The best shape of cluster for the ionic Hubbard model on the body-centred cubic lattice at n = 7/4

Spin-½ electrons move on an infinite three-dimensional lattice with sites A and B in each cell. Each cell's bonds, with the far end's cell offset in brackets, are A–B, B–A(1,0,0), B–A(0,1,0), B–A(0,0,1), B–A(1,1,0), B–A(1,0,1), B–A(0,1,1), B–A(1,1,1). Each site has eight bonds.

  H = −Σ_bonds t T_ij + Σ_sites [U d_i + ε n_i],

with T_ij = Σ_σ (c†_iσ c_jσ + h.c.), n_i = n_i↑ + n_i↓ and d_i = n_i↑ n_i↓. Here t = 1 and U = 8; ε = 0.5 on A; ε = −0.5 on B. There are n = 7/4 electrons per site, or 7/2 per cell, and e is the ground-state energy per site.

Which of these clusters of six sites gives the highest lower bound on e? Sites are named by position, so B100 is site B of cell (1,0,0).
  (a) A001 B001 B010 A011 B100 A110
  (b) A011 B011 B100 A101 A110 A111
  (c) B000 A001 B001 B010 B100 A110
  (d) A000 B000 A001 A010 A100 A111
  (e) A000 B000 A001 B001 B010 A011
  (f) B000 B001 B010 A011 B100 A111
  (g) B000 A001 B001 B010 A011 A111
  (h) B000 A001 B001 A011 A101 A111
  (i) B000 B001 B010 A011 B011 A111

Bounds are rounded outwards (lower ones down, upper ones up). Gaps come from the printed numbers.

Averaging a ground state over the lattice's symmetries keeps its energy and gives equivalent terms equal means. So if a cluster operator h has the same total coefficient, for each type of term, as one cell of H − μ Σ n_i, then 2e − 3.5μ = ⟨h⟩, which is at least the lowest level λ of h over all sectors of particle number and Sᶻ. Each bound has its own best μ, and a cluster's means refer to a mixture of the lowest states of h with the right density. A cell has eight bonds, so with the sites numbered as listed, equal weights are:
cluster | bonds | shape | weight of a bond | of a site (A, B)
(a) | 12 24 34 36 56 | path | 8/5 | 1/3, 1/3
(b) | 12 26 34 35 36 | tree | 8/5 | 1/4, 1/2
(c) | 12 16 23 46 56 | tree | 8/5 | 1/2, 1/4
(d) | 12 23 24 25 26 | star | 8/5 | 1/5, 1
(e) | 12 23 26 34 46 56 | 4-ring, two dangling sites | 4/3 | 1/3, 1/3
(f) | 14 16 24 26 34 36 56 | three 4-rings, one dangling site | 8/7 | 1/2, 1/4
(g) | 12 15 16 23 35 36 45 46 | five 4-rings | 1 | 1/3, 1/3
(h) | 12 14 15 16 23 34 35 36 | six 4-rings | 1 | 1/4, 1/2
(i) | 14 16 24 26 34 36 45 56 | six 4-rings | 1 | 1/2, 1/4

Upper bounds come from trial states. Uncorrelated sites, filled at random so as to minimize just the on-site terms, have energy 5.875. A Hartree–Fock state with no appreciable local spins and about equal densities on equivalent sites gives e ≤ 4.8898. Separate rods holding 9/16 of the bonds, in matrix-product states of bond dimension 50, give e ≤ 5.1292. A gap is the distance from a lower bound to 4.8898, relative to the energy 5.875 − 4.8898 = 0.9852 gained over the uncorrelated sites.

Each bound is at its best μ. N lists the particle numbers in one optimal mixture, with uncertified probabilities.
cluster | equal weights | optimized weights | gap | N | seconds
(a) | 3.9296 | 4.0633 | 84% | 10 (0.50), 11 (0.50) | 0.4
(b) | 3.9491 | 4.0685 | 83% | 10 (0.53), 11 (0.47) | 0.4
(c) | 3.9434 | 4.0657 | 84% | 10 (0.46), 11 (0.54) | 0.3
(d) | 4.0776 | 4.0776 | 82% | 10 (0.54), 11 (0.46) | 0.2
(e) | 3.8553 | 4.0724 | 83% | 10 (0.50), 11 (0.50) | 0.4
(f) | 4.0138 | 4.0727 | 83% | 10 (0.46), 11 (0.54) | 0.3
(g) | 4.0324 | 4.0747 | 83% | 10 (0.50), 11 (0.50) | 0.3
(h) | 4.0768 | 4.0768 | 83% | 10 (0.53), 11 (0.47) | 0.3
(i) | 4.0740 | 4.0740 | 83% | 10 (0.46), 11 (0.54) | 0.3

Cluster (d) is best either way. More bonds do not settle it: (g) has 8, against 5 in (d). Reweighting helps (e) most, by 0.2171.

The weights of (a), at μ = 15.15, round to
  h = −1.05 T_12 − 1.89 T_24 − 2.26 T_34 − 1.89 T_36 − 0.91 T_56 + 0.92 d_1 + 4.28 d_4 + 2.8 d_6 + 2.95 d_2 + 4.28 d_3 + 0.77 d_5 − 1.75 n_1 − 7.76 n_4 − 5.14 n_6 − 5.76 n_2 − 8.28 n_3 − 1.61 n_5.
With 0, 1, 2, … electrons the lowest levels are about 0.00, −10.95, −20.63, −27.34, −33.47, −37.13, −40.25, −42.13, −43.69, −44.42, −44.898, −44.898, −44.60. The proved minimum gives e ≥ [−44.8985 + 15.15 × 3.5]/2 ≥ 4.0632. A separate certificate, not shown, has less rounded coefficients, and its own minimum over all particle numbers gives 4.0633.

For (d) the weights, at μ = 15.07, round to
  h = −8(T_12 + T_23 + T_24 + T_25 + T_26)/5 + 8(d_1 + d_3 + d_4 + d_5 + d_6)/5 + 8 d_2 − 14.57(n_1 + n_3 + n_4 + n_5 + n_6)/5 − 15.57 n_2.
The levels are about 0.00, −16.51, −26.76, −29.62, −32.49, −35.35, −38.21, −40.16, −41.66, −43.11, −44.589, −44.590, −44.28. The proved minimum gives e ≥ [−44.5904 + 15.07 × 3.5]/2 = 4.0773. A separate certificate with less rounded coefficients gives 4.0776.

The gap 0.8122 of (d) splits among the terms of H by the difference of their uncertified means:
term | coefficient per site | mean in the bound | in the best trial state | part of the gap
T_ij | −4 | 0.4935 | 0.3063 | 0.7488
d_i on B | 4 | 0.7671 | 0.7850 | 0.0716
Three smaller terms, not listed, make up −0.0084. These approximate parts add up to 0.8120.

Two shapes can share H, each adding its own λ. Pairing (d) with (a), (b), (c), (e), (f), (g), (h) or (i) gains nothing at this precision.

Result: 4.0776 ≤ e ≤ 4.8898, a gap of 82%. The lower bound comes from the separate certificate for cluster (d).

With U set to zero, the optimized bounds become (a) −2.0040, (b) −2.0040, (c) −2.0040, (d) −2.0040, (e) −2.0040, (f) −2.0040, (g) −2.0040, (h) −2.0040 and (i) −2.0040, so now (a), (b), (c), (d), (e), (f), (g), (h) and (i) tie for best.